10 repelling beads joined by 11 springs

Classical beads a to j move in three dimensions. Each of the springs ab, bc, bh, cd, ci, de, ef, fg, gh, hi, ij has the energy r²/2, and each of the 45 pairs of beads adds 1/r, r being their distance. Springs can cross. Enclose the lowest energy E₀.

Bounds are rounded outwards (lower ones down, upper ones up), the best c down, and energies in other dimensions up. Gaps come from the printed bounds.

For any w > 0, 1/r ≥ m(w) − wr²/2 with m = (3/2)w^(1/3), and equality at w = 1/r³. Giving each pair a weight w leaves Σ m(w) plus a quadratic form in the positions, with the matrix Ω = L − L(w), where L is the springs' graph Laplacian and L(w) that of the weights. So Ω ⪰ 0 proves E₀ ≥ Σ m(w).

Equal weights. The degrees are 1, 3, 3, 2, 2, 2, 2, 3, 3, 1, and det(λ − L) = λ(λ − 1)(λ − 3)(λ − 4)(λ² − 4λ + 2)(λ⁴ − 10λ³ + 31λ² − 34λ + 10). Its lowest nonzero root, 0.4592, must cover the eigenvalue 10w of L(w), so w = 0.04592 and E₀ ≥ 24.17.

Paths. There are 11, 14, 15, 5 pairs at graph distances D = 1, 2, 3, 4. Try w = c/D³. By Cauchy–Schwarz a pair's r² is at most D times the sum of r² along a shortest path, so it loads each spring there by c/D², shared equally among such paths. The loads, divided by c, are
cd gh: 1 + 3/4 + 6/9 + 2/16 = 2.5417
bc bh ci hi: 1 + 3/4 + 4/9 + (3/2)/16 = 2.2882
de fg: 1 + 2/4 + 4/9 + 2/16 = 2.0694
ab ij: 1 + 2/4 + 3/9 + 3/16 = 2.0208
ef: 1 + 2/4 + 3/9 = 1.8333
Loads up to 1 keep Ω ⪰ 0, so c ≈ 0.3934. The unrounded c gives m ≈ 1.0991, 0.5496, 0.3664, 0.2748 and E₀ ≥ 26.65. Testing Ω directly allows c = 0.4945, for 28.76.

Free weights. E is convex in the Gram matrix of the beads, so its minimum in 9 dimensions is easy to find, and its unrounded distances give the best w, here rounded down.
pairs | D | r | w | m
ab ij | 1 | 1.286 | 0.47 | 1.1662
bc bh ci hi | 1 | 1.374 | 0.385 | 1.0912
cd gh | 1 | 1.472 | 0.313 | 1.0184
de fg | 1 | 1.302 | 0.453 | 1.1520
ef | 1 | 1.255 | 0.505 | 1.1945
ac ah cj hj | 2 | 2.529 | 0.0618 | 0.5930
bd bg di gi | 2 | 2.569 | 0.0589 | 0.5836
bi | 2 | 1.809 | 0.168 | 0.8277
ce fh | 2 | 2.539 | 0.061 | 0.5905
ch | 2 | 1.621 | 0.234 | 0.9243
df eg | 2 | 2.209 | 0.0927 | 0.6789
ad ag dj gj | 3 | 3.646 | 0.0206 | 0.4112
ai bj | 3 | 2.936 | 0.0395 | 0.5108
be bf ei fi | 3 | 3.361 | 0.0263 | 0.4461
cf eh | 3 | 2.912 | 0.0404 | 0.5147
cg dh | 3 | 2.506 | 0.0635 | 0.5984
dg | 3 | 2.538 | 0.0611 | 0.5908
ae af ej fj | 4 | 4.445 | 0.0113 | 0.3366
aj | 4 | 3.852 | 0.0175 | 0.3894
Ω has the diagonal 0.286, 1.382, 1.395, 0.858, 0.773, 0.773, 0.858, 1.395, 1.382, 0.286, and exact elimination finds only the positive pivots 0.286, 0.399, 0.753, 0.402, 0.198, 0.125, 0.009, 0.008, 0.005. So E₀ ≥ 30.233. Weights of 14 digits (<0.01 s) give 30.247150, and with the best of 150 descents in 3D,
30.247150 ≤ E₀ ≤ 30.247151.

Relative to the upper bound, the gap is 20% with equal weights, 12% with paths, 4.9% with the best c and under 0.0001% with free weights. The relaxed optimum spans 3 dimensions (numerically), with Σx² = 20.2, 9.05, 5.32 along its principal axes. The best energies found in 1D (40.4456) and in 2D (30.9533) obey the same bound.